Onsager's bound for 44 line charges in a round harmonic trap

44 classical line charges (or point vortices) move in a plane: 40 of kind A (charge q = 1) and 4 of kind B (charge q = 3). A pair at distance r has the energy −qq′ ln r, and the trap gives each particle qρ²/2, where ρ is its distance from the centre. Enclose the lowest energy E₀.

Bounds are rounded outwards (lower ones down, upper ones up). Gaps come from the printed bounds.

Onsager's idea is to smear each charge over a disc of radius a. By Newton's theorem that can only lower the repulsions, and it adds the self-energy q²(1/8 − ½ ln a). The result is a charged fluid, whose energy is convex in its density, so it can't lie below the fluid's equilibrium.

The fluid. A layer that encloses the charge y balances at ρ² = y, and adds (y/2)(1 − ln y) per unit charge, whose integral is y²(3/8 − ¼ ln y). Here y runs from 0 to 52, so ρ runs from 0 to 7.2111 and the energy is −1657.0408.

Smearing also raises a particle's trap energy by (1/4)qa². The two costs are least at a² = q, when the disc has the fluid's density, and then total q²(3/8 − ½ ln a). The table uses the unrounded a.
kind | a | cost each | cost in all
A | 1 | 0.375 | 15.0000
B | 1.7321 | 0.903122 | 3.6125
Subtracting 18.6125 gives E₀ ≥ −1675.654.

The best of 300 numerical descents gives −1675.654 ≤ E₀ ≤ −1675.405. Its particles lie at these ρ:
kind | fluid | crystal | 2a | median distance to the nearest particle of any kind
A | 0.00–7.21 | 2 at 1.06, 5 at 2.79–3.00, 13 at 4.43–4.79, 20 at 6.27–6.47 | 2.00 | 1.77
B | 0.00–7.21 | 2 at 2.21–2.40, 1 at 3.93, 1 at 5.68 | 3.46 | 2.49

Overlapping discs account for 12.8% of the gap (uncertified, from unrounded values): 61 AA pairs within 2.00, the closest at 1.71 (8.6%); 20 AB pairs within 2.73, the closest at 2.44 (3.8%) and 2 BB pairs within 3.46, the closest at 3.23 (0.4%). The rest is the smeared crystal's energy above the fluid's. Relative to Σq² = 76, the gap is 0.33%. Other shapes, each at its best size, do no better:
smearing | lower bound | gap
hollow rings | −1679.33 | 5.2%
Gaussian clouds | −1677.13 | 2.3%
discs of one radius, 1.209 | −1678.34 | 3.9%